H₅⁴⁺ as an irregular cluster: a lower bound from the local energy of a combination of Slater functions

An electron moves around these fixed nuclei, with positions (x, y, z) in bohr:
  1: charge 1 at (−1, 0.6, −1.9)
  2: charge 1 at (−0.4, 0.3, 1.2)
  3: charge 1 at (2.3, −2.2, −0.2)
  4: charge 1 at (2.4, 1.7, 0.4)
  5: charge 1 at (−3.4, −0.5, 0.6)
E is the ground-state energy. In atomic units, without the constant repulsion between the nuclei, H = −∇²/2 + V, where V is the sum over the nuclei of −(charge)/(distance from the nucleus). Write Δ for ∇².
A variational calculation with many Gaussians gives E ≈ −1.7639 (computed). The task is to prove a lower bound without a basis set.

Terms that are alike share a coefficient, and are written as sums:
  Σ is over all the nuclei
  Σ_A is over nucleus 1
  Σ_B is over nucleus 2
  Σ_C is over nucleus 3
  Σ_D is over nucleus 4
  Σ_F is over nucleus 5
  Σ_K is over the pair (1, 2), 3.2 apart
  Σ_L is over the pair (2, 5), 3.2 apart
  Σ_N is over the pair (1, 5), 3.6 apart
  Σ_O is over the pair (2, 3), 3.9 apart
  Σ_P is over the pair (3, 4), 3.9 apart
  Σ_T is over the triple (1, 2, 5)
  Σ_U is over the triple (1, 2, 4)
Inside a sum, a, b and d are the electron's distances from the first, second and third nucleus. So |∇a| = 1 and Δa = 2/a, and c = ∇a·∇b is the cosine of the angle between the directions to the two nuclei. Also r² = x² + y² + z².

For a positive function P, which may have cusps but no kink across a surface, the local energy of φ = P is
  W = Hφ/φ = V − ΔP/(2P).
For any state ψ, integration by parts gives ⟨ψ|H − W|ψ⟩ = ∫|∇ψ − ψ∇φ/φ|²/2 ≥ 0, so E ≥ inf W (Barta's inequality). If P is a linear combination of fixed functions, W ≥ a given bound is one linear constraint on the coefficients for each point, so the best bound comes from linear programs, and needs no integrals. Only a few constraints are active. Adding a multiple of f to P changes W at the rate ((V − W)f − Δf/2)/P. The sum of these rates, weighted by the active constraints' Lagrange multipliers, is the rate at which the best bound starts to change, so it gives the coefficient's sign. The exception is an f that outgrows P far away, as a negative coefficient would then make P negative. Limits are for ε → 0⁺. Where W diverges, the constraint is that its leading coefficient is not negative, and the rates are those of that coefficient. The rates use the printed coefficients. Multipliers and optimized values are only computed. The multipliers add up to 1, apart from those where W diverges, and negligible ones are left out. “Proved” means that P > 0 and W ≥ the bound were verified for all configurations by interval arithmetic on boxes, with 1/r as a coordinate far away, and with each pole bounded through its coefficient. Proved bounds are rounded down, and the gaps and their percentages come from the bounds and E as printed.

Far away, W tends to −k²/2 if P falls off as exp(−kr), so the bound can only approach E if k ≤ √(−2E) ≈ 1.88. Start with equal orbitals on all the nuclei, P = Σ(exp(−1.7a)). At a nucleus, W has a pole with coefficient 1.7/P minus the charge. For one nucleus of each kind:
  nucleus 1: P ≈ 1.008, coefficient 0.687
  nucleus 2: P ≈ 1.015, coefficient 0.675
  nucleus 3: P ≈ 1.003, coefficient 0.695
  nucleus 4: P ≈ 1.006, coefficient 0.690
  nucleus 5: P ≈ 1.007, coefficient 0.688
No pole is negative, and E ≥ −2.62 is proved, which leaves a gap of 0.86 to the computed E. W is lowest at (0.8, 0, −0.4), 2.0 from nucleus 2, which is constraint (1).

Each new term comes from a scan of simple ones, with exponents and constants sized from the variational calculation. Every candidate in turn is added, with all the coefficients roughly optimized, and is set aside if that fails or makes them very large. One of the rest is picked by how close its bound comes to the computed E, with a penalty for a long formula. The other candidates shown are sampled afterwards, favouring those that gain, but leaving out any that beat it or nearly tie. Pairs of the candidates shown are tried too, though some may be skipped. A pair is kept only if it looks clearly better than those tried that include the term picked and have no tiny coefficient. The search also tries dropping a term that it added earlier. These tries are reported only when they are adopted.

Round 1. About 200 candidates are tried for a term βf, including these:
  f = exp(−1.7√(5 + r²)), Δf = (2.89r²/(5 + r²) + 1.7r²/((5 + r²)√(5 + r²)) − 5.1/√(5 + r²)) exp(−1.7√(5 + r²)).
  f = Σ_O(ab exp(−0.85a − 0.85b)), Δf = Σ_O((2a/b + 2b/a − 1.7a(2 + c) − 1.7b(2 + c) + 2c + 1.445ab(1 + c)) exp(−0.85a − 0.85b)). It outgrows P far away, so β ≥ 0.
  f = Σ_D(a³ exp(−1.7a)), Δf = Σ_D((12a − 13.6a² + 2.89a³) exp(−1.7a)). It outgrows P far away, so β ≥ 0.
  f = Σ_O(exp(−1.7a − 0.85b)), Δf = Σ_O((−3.4/a − 1.7/b + 0.7225(5 + 4c)) exp(−1.7a − 0.85b)).
  f = Σ_C(a² exp(−3a)), Δf = Σ_C((6 − 18a + 9a²) exp(−3a)).
With all the coefficients optimized again:
  f | rate at (1) | best β | bound
  exp(−1.7√(5 + r²)) | 0.34 | 42 | −2.22
  Σ_O(ab exp(−0.85a − 0.85b)) | 1.5 | 2.7 | −2.30
  Σ_D(a³ exp(−1.7a)) | 3.1 | 0.63 | −2.50
  Σ_O(exp(−1.7a − 0.85b)) | 0.028 | 3.0 | −2.60
  Σ_C(a² exp(−3a)) | −0.027 | −1.2 | −2.59
Keep exp(−1.7√(5 + r²)), so that P = Σ(exp(−1.7a)) + β exp(−1.7√(5 + r²)).
With β = 40, E ≥ −2.23 is proved, which leaves a gap of 0.47.

Round 2. About 200 candidates are tried for a term γf, including these:
  f = Σ_L(exp(−0.85a − 0.85b)/(a + b)), Δf = Σ_L((−1.7/(a(a + b)) − 1.7/(b(a + b)) + 1.445(1 + c)/(a + b) − 2/(a(a + b)²) − 2/(b(a + b)²) + 3.4(1 + c)/(a + b)² + 4(1 + c)/(a + b)³) exp(−0.85a − 0.85b)).
  f = Σ_A(a² exp(−3a)), Δf = Σ_A((6 − 18a + 9a²) exp(−3a)).
  f = Σ_L(exp(−1.7a − 0.85b)), Δf = Σ_L((−3.4/a − 1.7/b + 0.7225(5 + 4c)) exp(−1.7a − 0.85b)).
  f = x² exp(−1.7√(2 + r²))/(2 + r²), Δf = (2/(2 + r²) − 11.9x²/((2 + r²)√(2 + r²)) − 14x²/(2 + r²)² + 2.89r²x²/(2 + r²)² + 8.5r²x²/((2 + r²)²√(2 + r²)) + 8r²x²/(2 + r²)³) exp(−1.7√(2 + r²)).
  f = Σ_F(a exp(−6a)), Δf = Σ_F((2/a − 24 + 36a) exp(−6a)).
  f = x² exp(−1.7√(5 + r²))/(5 + r²), Δf = (2/(5 + r²) − 11.9x²/((5 + r²)√(5 + r²)) − 14x²/(5 + r²)² + 2.89r²x²/(5 + r²)² + 8.5r²x²/((5 + r²)²√(5 + r²)) + 8r²x²/(5 + r²)³) exp(−1.7√(5 + r²)).
  f = Σ_K((b − a) exp(−1.7b)), Δf = Σ_K((−2/a + 2/b − 3.4(b − a)/b + 3.4(c − 1) + 2.89(b − a)) exp(−1.7b)).
With all the coefficients optimized again:
  f | best γ | bound
  Σ_L(exp(−0.85a − 0.85b)/(a + b)) | 3.1 | −2.19
  Σ_A(a² exp(−3a)) | no gain (meaning under about 1% of what is left to gain)
  Σ_L(exp(−1.7a − 0.85b)) | 1.1 | −2.20
  x² exp(−1.7√(2 + r²))/(2 + r²) | 9.5 | −2.17
  Σ_F(a exp(−6a)) | −2.4 | −2.19
  x² exp(−1.7√(5 + r²))/(5 + r²) | 43 | −2.08
  Σ_K((b − a) exp(−1.7b)) | 0.095 | −2.21
Keep x² exp(−1.7√(5 + r²))/(5 + r²), so that P = Σ(exp(−1.7a)) + β exp(−1.7√(5 + r²)) + γx² exp(−1.7√(5 + r²))/(5 + r²).
With γ = 43 and β = 27, E ≥ −2.09 is proved, which leaves a gap of 0.33.
At the optimum, the active constraints are:
  (1) (0.83, 1.94, 1.32), 1.8 from nucleus 4: multiplier 0.42
  (2) (−2.4, 0, 1.2), 1.3 from nucleus 5: multiplier 0.38
  (3) (−0.1, 0.4, 0.8), 0.51 from nucleus 2: multiplier 0.2

Round 3. About 200 candidates are tried for a term δf, including these:
  f = x² exp(−3√(2 + r²)), Δf = (2 + 9r²x²/(2 + r²) + 3r²x²/((2 + r²)√(2 + r²)) − 21x²/√(2 + r²)) exp(−3√(2 + r²)).
  f = x² exp(−3√(5 + r²)), Δf = (2 + 9r²x²/(5 + r²) + 3r²x²/((5 + r²)√(5 + r²)) − 21x²/√(5 + r²)) exp(−3√(5 + r²)).
  f = y exp(−1.7√(5 + r²))/(5 + r²), Δf = (−8.5y/((5 + r²)√(5 + r²)) − 10y/(5 + r²)² + 2.89r²y/(5 + r²)² + 8.5r²y/((5 + r²)²√(5 + r²)) + 8r²y/(5 + r²)³) exp(−1.7√(5 + r²)).
  f = Σ_L((a − b)² exp(−0.85a − 0.85b)), Δf = Σ_L((4(a − b)/a − 1.7(a − b)²/a − 4(a − b)/b − 1.7(a − b)²/b + 4(1 − c) + 1.445(1 + c)(a − b)²) exp(−0.85a − 0.85b)).
  f = Σ_N(b² exp(−1.7a)), Δf = Σ_N((6 − 3.4b²/a + 2.89b² − 6.8bc) exp(−1.7a)). It outgrows P far away, so δ ≥ 0.
  f = Σ_P(exp(−1.36a − 0.34b)), Δf = Σ_P((−2.72/a − 0.68/b + 0.1156(17 + 8c)) exp(−1.36a − 0.34b)).
  f = Σ_O(exp(−1.7a)/(5 + b)), Δf = Σ_O((−3.4/(a(5 + b)) + 2.89/(5 + b) − 2/(b(5 + b)²) + 3.4c/(5 + b)² + 2/(5 + b)³) exp(−1.7a)).
With all the coefficients optimized again:
  f | rates at (1), (2), (3) | weighted sum | best δ | bound
  x² exp(−3√(2 + r²)) | −0.00087, −0.0011, −0.0071 | −0.0022 | −18 | −2.06
  x² exp(−3√(5 + r²)) | −0.00011, 0.000030, −0.00079 | −0.00019 | −280 | −2.05
  y exp(−1.7√(5 + r²))/(5 + r²) | 0.0013, 0, 0.0012 | 0.00079 | 23 | −2.07
  Σ_L((a − b)² exp(−0.85a − 0.85b)) | −0.030, −0.58, 0.23 | −0.19 | −0.042 | −2.08
  Σ_N(b² exp(−1.7a)) | −0.049, −0.043, −0.20 | −0.077 | no gain
  Σ_P(exp(−1.36a − 0.34b)) | −0.0021, −0.00037, −0.0051 | −0.0020 | no gain
  Σ_O(exp(−1.7a)/(5 + b)) | −0.0058, −0.0067, 0.046 | 0.0042 | no gain
Keep x² exp(−3√(5 + r²)), so that P = Σ(exp(−1.7a)) + β exp(−1.7√(5 + r²)) + γx² exp(−1.7√(5 + r²))/(5 + r²) + δx² exp(−3√(5 + r²)).
With δ = −300, γ = 80 and β = 30, E ≥ −2.06 is proved, which leaves a gap of 0.30.
At the optimum, the active constraints are:
  (1) (1, 1.87, 1.15), 1.6 from nucleus 4: multiplier 0.74
  (2) (−0.81, 0.28, 0.83), 0.55 from nucleus 2: multiplier 0.26

Round 4. So far k = 1.7. Try other values in P = Σ(exp(−ka)) + β exp(−k√(5 + r²)) + γx² exp(−k√(5 + r²))/(5 + r²) + δx² exp(−3√(5 + r²)), optimizing the coefficients for each:
  k = 1.3: −1.997
  k = 1.5: −1.992
  k = 1.6: −2.016
  k = 1.7: −2.053
  k = 1.8: −2.107
Keep k = 1.5, so that P = Σ(exp(−1.5a)) + β exp(−1.5√(5 + r²)) + γx² exp(−1.5√(5 + r²))/(5 + r²) + δx² exp(−3√(5 + r²)).
With δ = −80, γ = 20 and β = 12, E ≥ −2 is proved, which leaves a gap of 0.24.
At the optimum, the active constraints are:
  (1) (0.96, 1.45, 0.99), 1.6 from nucleus 4: multiplier 0.61
  (2) (−0.55, 0.35, 0.67), 0.55 from nucleus 2: multiplier 0.34
  (3) (−2.2, −0.1, 0.9), 1.3 from nucleus 5: multiplier 0.05

Round 5. About 200 candidates are tried for a term ηf, including these:
  f = Σ_L((a − b)² exp(−0.75a − 0.75b)), Δf = Σ_L((4(a − b)/a − 1.5(a − b)²/a − 4(a − b)/b − 1.5(a − b)²/b + 4(1 − c) + 1.125(1 + c)(a − b)²) exp(−0.75a − 0.75b)).
  f = Σ_L(exp(−0.3a − 1.2b)), Δf = Σ_L((−0.6/a − 2.4/b + 0.09(17 + 8c)) exp(−0.3a − 1.2b)).
  f = Σ_O((b² − a²) exp(−3b)), Δf = Σ_O((6a²/b − 18b − 9a² + 12ac + 9b²) exp(−3b)).
  f = Σ_K(exp(−0.75a − 0.75b)), Δf = Σ_K((−1.5/a − 1.5/b + 1.125 + 1.125c) exp(−0.75a − 0.75b)).
  f = x exp(−3√(2 + r²)), Δf = (9r²x/(2 + r²) + 3r²x/((2 + r²)√(2 + r²)) − 15x/√(2 + r²)) exp(−3√(2 + r²)).
  f = Σ_U(exp(−0.5a − 0.5b − 0.5d)).
With all the coefficients optimized again:
  f | rates at (1), (2), (3) | weighted sum | best η | bound
  Σ_L((a − b)² exp(−0.75a − 0.75b)) | −0.047, 0.46, −0.91 | 0.082 | no gain
  Σ_L(exp(−0.3a − 1.2b)) | −0.0037, −0.024, 0.22 | 0.00058 | no gain
  Σ_O((b² − a²) exp(−3b)) | −0.00045, −0.00048, −0.000045 | −0.00044 | no gain
  Σ_K(exp(−0.75a − 0.75b)) | −0.0076, 0.063, −0.0072 | 0.016 | 0.95 | −1.986
  x exp(−3√(2 + r²)) | −0.00055, −0.0072, 0.0016 | −0.0027 | −6.1 | −1.984
  Σ_U(exp(−0.5a − 0.5b − 0.5d)) | 0.056, 0.00043, −0.0063 | 0.034 | 2.0 | −1.962
Keep Σ_U(exp(−0.5a − 0.5b − 0.5d)), so that P = Σ(exp(−1.5a)) + β exp(−1.5√(5 + r²)) + γx² exp(−1.5√(5 + r²))/(5 + r²) + δx² exp(−3√(5 + r²)) + η Σ_U(exp(−0.5a − 0.5b − 0.5d)).
With η = 2, δ = −90, γ = 26 and β = 7, E ≥ −1.964 is proved, which leaves a gap of 0.20.
At the optimum, the active constraints are:
  (1) (−0.6, 0.18, 0.56), 0.68 from nucleus 2: multiplier 0.62
  (2) (−2.14, −0.09, 0.98), 1.4 from nucleus 5: multiplier 0.28
  (3) (0, −0.6, 1.1), 0.99 from nucleus 2: multiplier 0.1

Round 6. About 200 candidates are tried for a term ζf, including these:
  f = Σ_L(exp(−1.2a − 0.3b)), Δf = Σ_L((−2.4/a − 0.6/b + 0.09(17 + 8c)) exp(−1.2a − 0.3b)).
  f = Σ_N((a − b) exp(−1.5a)), Δf = Σ_N((2/a − 2/b − 6 + 3b/a + 2.25a − 2.25b + 3c) exp(−1.5a)).
  f = Σ_L(exp(−0.75a − 0.75b)/(a + b)), Δf = Σ_L((−1.5/(a(a + b)) − 1.5/(b(a + b)) + 1.125(1 + c)/(a + b) − 2/(a(a + b)²) − 2/(b(a + b)²) + 3(1 + c)/(a + b)² + 4(1 + c)/(a + b)³) exp(−0.75a − 0.75b)).
  f = x² exp(−3√(2 + r²)).
  f = Σ_T(exp(−0.5a − 0.5b − 0.5d)).
With all the coefficients optimized again:
  f | rates at (1), (2), (3) | weighted sum | best ζ | bound
  Σ_L(exp(−1.2a − 0.3b)) | 0.11, 0.10, 0.031 | 0.099 | 0.60 | −1.934
  Σ_N((a − b) exp(−1.5a)) | 0.058, 0.023, 0.013 | 0.044 | 0.11 | −1.958
  Σ_L(exp(−0.75a − 0.75b)/(a + b)) | 0.0079, 0.11, −0.0074 | 0.035 | 1.6 | −1.940
  x² exp(−3√(2 + r²)) | 0.0052, −0.00051, −0.0078 | 0.0023 | 1.1 | −1.960
  Σ_T(exp(−0.5a − 0.5b − 0.5d)) | 0.014, 0.075, −0.0061 | 0.029 | 2.1 | −1.931
Keep Σ_T(exp(−0.5a − 0.5b − 0.5d)), so that P = Σ(exp(−1.5a)) + β exp(−1.5√(5 + r²)) + γx² exp(−1.5√(5 + r²))/(5 + r²) + δx² exp(−3√(5 + r²)) + η Σ_U(exp(−0.5a − 0.5b − 0.5d)) + ζ Σ_T(exp(−0.5a − 0.5b − 0.5d)).
With ζ = 2, η = 3, δ = −30, γ = 9 and β = 7, E ≥ −1.933 is proved, which leaves a gap of 0.17.
At the optimum, the active constraints are:
  (1) (0.39, 0.21, 1.23), 0.80 from nucleus 2: multiplier 0.57
  (2) (−1.3, −0.1, 1.2), 0.98 from nucleus 2: multiplier 0.31
  (3) (1.5, −1.3, 0.3), 1.3 from nucleus 3: multiplier 0.12

Round 7. About 200 candidates are tried for a term κf, including these:
  f = Σ_L((b − a) exp(−1.5b)), Δf = Σ_L((−2/a + 2/b − 6 + 3a/b − 2.25a + 2.25b + 3c) exp(−1.5b)).
  f = Σ_O((a + b) exp(−0.75a − 0.75b)), Δf = Σ_O((2/a + 2/b − 6 − 1.5a/b − 1.5b/a + 1.125a + 1.125b − 3c + 1.125ac + 1.125bc) exp(−0.75a − 0.75b)). It outgrows P far away, so κ ≥ 0.
  f = Σ_B(exp(−1.5a)/(1 + a)), Δf = Σ_B((−3/(a(1 + a)) + 2.25/(1 + a) − 2/(a(1 + a)²) + 3/(1 + a)² + 2/(1 + a)³) exp(−1.5a)).
  f = Σ_F(a² exp(−1.5a)), Δf = Σ_F((6 − 9a + 2.25a²) exp(−1.5a)). It outgrows P far away, so κ ≥ 0.
  f = Σ_K(exp(−1.2a − 0.3b)), Δf = Σ_K((−2.4/a − 0.6/b + 0.09(17 + 8c)) exp(−1.2a − 0.3b)).
  f = Σ_D(a exp(−3a)), Δf = Σ_D((2/a − 12 + 9a) exp(−3a)).
  f = Σ_T(abd exp(−0.5a − 0.5b − 0.5d)). It outgrows P far away, so κ ≥ 0.
With all the coefficients optimized again:
  f | rates at (1), (2), (3) | weighted sum | best κ | bound
  Σ_L((b − a) exp(−1.5b)) | −0.014, 0.18, −0.0029 | 0.047 | 0.17 | −1.925
  Σ_O((a + b) exp(−0.75a − 0.75b)) | 0.050, −0.0098, 0.39 | 0.072 | 1.1 | −1.902
  Σ_B(exp(−1.5a)/(1 + a)) | −0.064, −0.092, −0.016 | −0.067 | −0.17 | −1.921
  Σ_F(a² exp(−1.5a)) | −0.051, −0.0069, −0.016 | −0.033 | no gain
  Σ_K(exp(−1.2a − 0.3b)) | −0.015, −0.014, −0.0083 | −0.014 | −0.36 | −1.926
  Σ_D(a exp(−3a)) | −0.0046, −0.000097, −0.0023 | −0.0029 | −0.74 | −1.928
  Σ_T(abd exp(−0.5a − 0.5b − 0.5d)) | −0.19, −0.14, 0.064 | −0.14 | no gain
Keep Σ_O((a + b) exp(−0.75a − 0.75b)), so that P = Σ(exp(−1.5a)) + β exp(−1.5√(5 + r²)) + γx² exp(−1.5√(5 + r²))/(5 + r²) + δx² exp(−3√(5 + r²)) + η Σ_U(exp(−0.5a − 0.5b − 0.5d)) + ζ Σ_T(exp(−0.5a − 0.5b − 0.5d)) + κ Σ_O((a + b) exp(−0.75a − 0.75b)).
With κ = 1, ζ = 5, η = 5, δ = −20, γ = 2 and β = −0.5, E ≥ −1.904 is proved, which leaves a gap of 0.14.

So far, P = Σ(exp(−1.5a)) − 0.5 exp(−1.5√(5 + r²)) + 2x² exp(−1.5√(5 + r²))/(5 + r²) − 20x² exp(−3√(5 + r²)) + 5 Σ_U(exp(−0.5a − 0.5b − 0.5d)) + 5 Σ_T(exp(−0.5a − 0.5b − 0.5d)) + Σ_O((a + b) exp(−0.75a − 0.75b))
gives E ≥ −1.904. The gap is 7.9% of the binding energy, −E.

The search went further. Those steps are left out, as each gained little or was not proved, but they did lead to a better bound. The best one proved is E ≥ −1.887, which leaves a gap of 0.12, and comes from
  P = Σ(exp(−1.5a)) + x² exp(−1.5√(5 + r²))/(5 + r²) − 40x² exp(−3√(5 + r²)) + 10 Σ_U(exp(−0.5a − 0.5b − 0.5d)) + 6 Σ_T(exp(−0.5a − 0.5b − 0.5d)) + 1.2 Σ_O((a + b) exp(−0.75a − 0.75b)) + 5 Σ_L(exp(−1.5a)/(5 + b)).